Weighted clusters for the transverse-field Ising ferromagnet on the square-hexagon-dodecagon lattice with the short diagonals of its hexagons, J = (−0.6, −1, −0.6, −0.5), h = 1.5

Spins 1/2 with Pauli matrices X, Y, Z sit on the infinite square-hexagon-dodecagon lattice with the short diagonals of its hexagons. Its 2D cell has twelve sites (A1 to A12), and A12(0,1) is A12 shifted by (0,1) cells. Each cell's 30 bonds form four symmetry classes:
class 1, J₁ = −0.6: A1–A7, A2–A5, A3–A4, A6–A11, A8–A12, A9–A10 (making dimers)
class 2, J₂ = −1: A1–A12(0,1), A2–A6, A3–A9(1,0), A4–A10(1,0), A5–A11, A7–A8(0,1) (making dimers)
class 3, J₃ = −0.6: A1–A2, A3–A7, A4–A5, A6–A9, A8–A11, A10–A12 (making dimers)
class 4, J₄ = −0.5: A1–A3, A1–A5, A2–A4, A2–A7, A3–A5, A4–A7, A6–A8, A6–A10, A8–A10, A9–A11, A9–A12, A11–A12 (short diagonals, making triangles)
H = Σ J ZᵢZⱼ − h Σ Xᵢ counts each bond once, with h = 1.5. Bound the ground-state energy per site, e.

Bounds are rounded outwards (lower ones down, upper ones up), and a tiny safety margin can shift even round values. Gaps and percentages come from the printed numbers.

Let z₁, z₂, z₃, z₄ be the means of ⟨ZZ⟩ over each class and x that of ⟨X⟩ over the sites. Then e = −0.3 z₁ − 0.5 z₂ − 0.3 z₃ − 0.5 z₄ − 1.5 x. A site's X term anticommutes with its half of its bonds, of norm 1.6. Their squares add, so e ≥ −√(1.5² + 1.6²) ≥ −2.1932.

Any state bounds e from above. These repeat a unit along the given cell vectors, perhaps with commuting or disjoint gates on top, so that interval arithmetic can evaluate them on the infinite lattice.
optimized unit | repeated by | e ≤
twelve unentangled spins | (1,0) (0,1) | −1.9515
twelve spins with 30 commuting gates exp(−iθSᶻSᶻ), one a bond, in local axes | (1,0) (0,1) | −1.9572
two 12-site clusters | (1,0) (1,−2) | −1.9563
two 12-site clusters joined by four 4-site gates | (1,0) (1,−2) | −1.9571

For Anderson's cluster bound, spread one cell's total couplings, −3.6 for z₁, −6 for z₂, −3.6 for z₃, −6 for z₄ and −18 for x, over the matching terms in a cluster, to make an operator W. Averaged over its symmetry copies, ⟨W⟩ = 12e in the ground state, so e ≥ λ/12 for its lowest eigenvalue λ. The weights can be tuned, and other terms added with weights that cancel over equivalent places, since neither changes that average. These are five of 36 clusters tried with tuned weights, each the best trade-off of bound and simplicity in its size range, except II, picked as a weaker contrast:
I, a class-3 bond with four of its six neighbours: A1, A2, A5, A7, A6, A12(0,1)
II, a square with two of its six neighbours: A1, A2, A4, A3, A6, A12(0,1)
III, a square with four of its eight neighbours: A1, A7, A8(0,1), A12(0,1), A2, A3, A10(0,1), A11(0,1)
IV, a square with four of its six neighbours and two further sites: A1, A2, A4, A3, A5, A7, A9(1,0), A10(1,0), A11, A8(0,1)
V, a class-4 triangle with its six neighbours and three further sites: A1, A3, A5, A2, A4, A7, A11, A9(1,0), A12(0,1), A6, A8(0,1), A10(1,0)

The table has certified lower bounds on e, with the number of free weights in brackets. The gap is from a row's best bound to the best trial state's energy, relative to that energy's magnitude, 1.9572.
cluster | sites | bonds by class | equal weights | tuned weights | added pair terms | added three-site terms | gap | seconds
I | 6 | 2+2+1+2 | −2.0550 | −1.9792 (2) | none free | none free | 1.1% | 0.1
II | 6 | 1+2+1+2 | −2.0412 | −1.9874 (2) | none free | none free | 1.5% | 0.2
III | 8 | 2+2+4+4 | −2.0390 | −1.9678 (1) | none free | none free | 0.54% | 0.2
IV | 10 | 4+4+3+6 | −2.0246 | −1.9612 (10) | −1.9600 (40) | not run | 0.14% | 2
V | 12 | 6+6+3+6 | −2.0439 | −1.9591 (2) | −1.9588 (4) | not run | 0.082% | 3
On V, tuned weights close 98% of the gap from −2.0439 and added pair terms 0.35%.

Number the sites of IV from 1 to 10. Each row's terms share its weight evenly.
for | terms | equal weight | mean in a ground state of that W | tuned weight
z₁ | 1–6, 2–5 | −1.8 | 0.815 | −1.4
z₁ | 3–4 | −0.9 | 0.852 | −1.9
z₁ | 7–8 | −0.9 | 0.574 | −0.3
z₂ | 3–8, 4–7 | −3 | 0.689 | −3.6
z₂ | 5–9, 6–10 | −3 | 0.572 | −2.4
z₃ | 1–2 | −1.2 | 0.800 | −0.2
z₃ | 3–5, 4–6 | −2.4 | 0.845 | −3.4
z₄ | 1–4, 2–3 | −2 | 0.824 | −1.7
z₄ | 1–5, 2–6 | −2 | 0.816 | −1.3
z₄ | 3–6, 4–5 | −2 | 0.843 | −3
x | 1, 2 | −3.6 | 0.458 | −2.3
x | 3, 4 | −3.6 | 0.381 | −7.4
x | 5, 6 | −3.6 | 0.401 | −5.4
x | 7, 8 | −3.6 | 0.682 | −1.9
x | 9, 10 | −3.6 | 0.803 | −1
Equal weights let x be 0.381 on site 3 but 0.803 on the equivalent site 9. Tuning gives these two terms the weights −3.7 and −0.50, and both means become 0.501 in a mixture of the tuned W's lowest states. With these rounded weights, interval Cholesky factorization proves W ≥ −23.5350, so e ≥ −1.9613. The table's −1.9612 comes from a separate certificate, with the weights tuned to seven decimals.

That optimum still tells apart operators that the lattice makes equivalent. Added terms equalize the set below, the best of up to four tried, using one of the 30 further free weights.
added terms | mean beforehand | weight
Y₁Y₂ | −0.029 | 0.5
Y₃Y₅, Y₄Y₆ | −0.048 | −0.5
The 15 earlier weights are now −1.43, −1.91, −0.26, −3.47, −2.53, 1.57, −5.17, −1.42, −1.42, −3.16, −0.49, −8.09, −6.5, −1.8, −1.12. With this rounding, W ≥ −23.5286, so e ≥ −1.9608, a gain of 0.0005. The table's −1.9600 comes from a separate certificate, with all 40 free weights tuned to seven decimals.

The best lower bound is the table's entry for V with added pair terms, whose certificate isn't printed. So −1.9588 ≤ e ≤ −1.9572. Quantum Monte Carlo on 768 sites at temperature 1/10 gives an uncertified −1.9576 ± 0.0004.

Retuning cluster IV, without added terms, at other values of h gives these bounds, beside some of its uncertified means:
h | e ≥ | x
0 | −1.6001 | 0.00
0.5 | −1.6392 | 0.16
1 | −1.7578 | 0.32
2 | −2.2670 | 0.72
2.5 | −2.6716 | 0.87
3.5 | −3.6007 | 0.96
Used as a trial state at another h, the original ground state has energy e + (−x)(h − 1.5), which can't be below that row's bound. Since e ≤ −1.9572, h = 2 gives x ≤ (−2.2670 + 1.9572)/(−0.5) ≤ 0.620 and h = 1 gives x ≥ (−1.7578 + 1.9572)/0.5 ≥ 0.398.